The C4–C5 π bond order in pyrylium from energy bounds alone

Pyrylium, C₅H₅O⁺, is the planar ring O–CH–CH–CH–CH–CH, numbered 1 to 6 in that order. The ring atoms lie on a circle in the yz plane, with z pointing from its centre to O1 and numbers increasing from +z towards +y, and outside bonds are radial. Its bonds, and their symmetric copies, are O1–C2 = 1.32, C2–C3 = 1.38, C3–C4 = 1.40 and C–H = 1.09 Å. Ĥ is the Coulomb Hamiltonian of 6 π electrons (36 more are frozen) in 6 orbitals: π₁² π₂² π₃² of Hartree–Fock (RHF) in cc-pVDZ, and the 3 virtual π combinations closest to the STO-3G space. Its rounded integrals define a finite-basis problem, not the continuum one. Energies are in mEh, with totals counted from E(RHF) = −266.866 Eh. The Fock levels are π₁ −881 (66% on O1), π₂ −646 (35% on C4), π₃ −579 (26% each on C2 and C6), π₄ −86 (37% on C4), π₅ 7 (26% each on C3 and C5) and π₆ 197 (27% on C4). Percentages are uncertified weights of orbitals on atoms and, below, of vectors in excitations i → a of the RHF determinant (only the largest are listed).

ψ is the lowest of 95 ¹A₁ states (in C₂v), and A is the C4–C5 π bond order, ½(u†v + v†u) summed over spin, for their atomic p_x orbitals u and v, averaged over its C₂v images. Operators are projected on these states. Atomic orbitals are the valence STO-3G functions, projected on the active orbitals and Löwdin-orthogonalized. Enclose ⟨A⟩ in ψ from the concavity of the lowest energy of Ĥ + λA, using a sharp floor under the second level and these trial states, found anew at each λ in fixed orbitals: configuration interaction truncated by excitation rank. Bounds are rounded outwards. Widths are taken from the printed bounds; other table entries, intermediate steps and diagnostics use unrounded values.

As exceptions, the worked example's bounds on ⟨A⟩, its δ, each λ* and ratios quoted in the text come from the printed numbers. The Ritz bound U is rounded up, and Temple's L down.

Shell by shell, RHF gives 2×0.0164 (π₁) + 2×0.2911 (π₂) ≈ 0.615. A's spectrum lies between A₋ = −0.71 and A₊ = 0.71. With ψ as a trial state, the lowest ¹A₁ level of Ĥ + λ(A − 0.61) obeys E₀(λ) ≤ E₀(0) + λ(⟨A⟩ − 0.61). So ⟨A⟩ is enclosed by a Ritz bound U ≥ E₀(0) and Temple's L = E − σ²/(β − E) ≤ E₀(±λ), where E and σ are a trial state's mean energy and spread. β is the second level (at λ = 0, 61% π₂ → π₄) rounded down, and is proved by an untimed Cholesky factorization after lifting the lowest state. λ is in mEh.

CISDT (64 functions) has U = −57.9. At λ = 200, L = −64.40 − 60.794²/(172 + 64.40) ≈ −80.1, so ⟨A⟩ ≥ 0.61 + (−80.1 + 57.9)/200 ≈ 0.49. At λ = −500, L = −68.65 − 49.285²/(291 + 68.65) ≈ −75.5, so ⟨A⟩ ≤ 0.61 + (−57.9 + 75.5)/500 ≈ 0.65.
λ | E | σ | β | L | ⟨A⟩
−2000 | −174.7 | 43.9 | 186 | −180.1 | ≤ 0.68
−1000 | −97.5 | 45.5 | 265 | −103.3 | ≤ 0.66
−500 | −68.7 | 49.3 | 291 | −75.5 | ≤ 0.65
−200 | −58.8 | 53.2 | 279 | −67.2 | ≤ 0.66
−100 | −57.6 | 54.8 | 263 | −67.0 | ≤ 0.71
0 | −57.9 | 56.6 | 240 | −68.7 | –
50 | −58.7 | 57.6 | 227 | −70.4 | ≥ 0.36
100 | −60.0 | 58.6 | 211 | −72.8 | ≥ 0.46
200 | −64.4 | 60.8 | 172 | −80.1 | ≥ 0.49
500 | −96.4 | 69.5 | −51 | −202.9 | ≥ 0.32
1000 | −554.1 | 144 | −309 | −638.2 | ≥ 0.02

Summed over excited states, the uncertified curvature −E₀″(0) is χ = 2×0.111²/300 (61% π₂ → π₄) + 2×0.0624²/436 (39% π₁ → π₄) + 2×0.0703²/694 (36% π₂ π₃ → π₄ π₅) + 2×0.100²/889 (27% π₁ π₃ → π₄ π₅) + … ≈ 0.000186. If the uncertainty δ = U − L(0) = 10.8 and χ stayed constant, ±λ would give a width of 2δ/λ + χλ, which is least, 0.13, at λ* = √(21.6/0.000186) ≈ 340. Of the actual 0.16, rounding aside, about 53% comes from the errors of L, 38% from curvature and the rest from the error of U.

For each trial space, trying round λ in a range set by λ*, the excitation gap and A's spread, and with the width in units of 0.0187, the distance from RHF's 0.6150 to the uncertified true 0.5963:
trial | dimension | ms each | δ | λ* | best λ tried | lower | upper | width
RHF | 1 | <0.1 | 210 | 1500 | 200, −1000 | A₋ | A₊ | 76
CISD | 31 | 0.2 | 14 | 390 | 200, −500 | 0.47 | 0.66 | 10
CISDT | 64 | 0.2 | 11 | 340 | 200, −500 | 0.49 | 0.65 | 8.6
CISDTQ | 89 | 0.3 | 0.17 | 43 | ±50 | 0.587 | 0.604 | 0.91
CISDTQ5 | 94 | 0.4 | 0.11 | 34 | ±50 | 0.588 | 0.603 | 0.80

From CISDT to CISDTQ5, δ shrinks 100-fold and the width 11-fold. The RHF value, 0.61498, is first excluded by CISDTQ, and CISDTQ5 proves that correlation in this space lowers ⟨A⟩ by 0.011 to 0.027. Of the uncertified shift, −0.0187, changes of occupation (chiefly π₂ −0.054, π₃ −0.072, π₄ +0.060, π₅ +0.062 and π₆ +0.028) supply −0.0266. The other 0.0079 is off-diagonal, A_pq times the density matrix, with its largest terms from π₂–π₄ (2×0.121×0.0445 ≈ 0.011) and π₁–π₄ (2×0.0412×(−0.0420) ≈ −0.0035).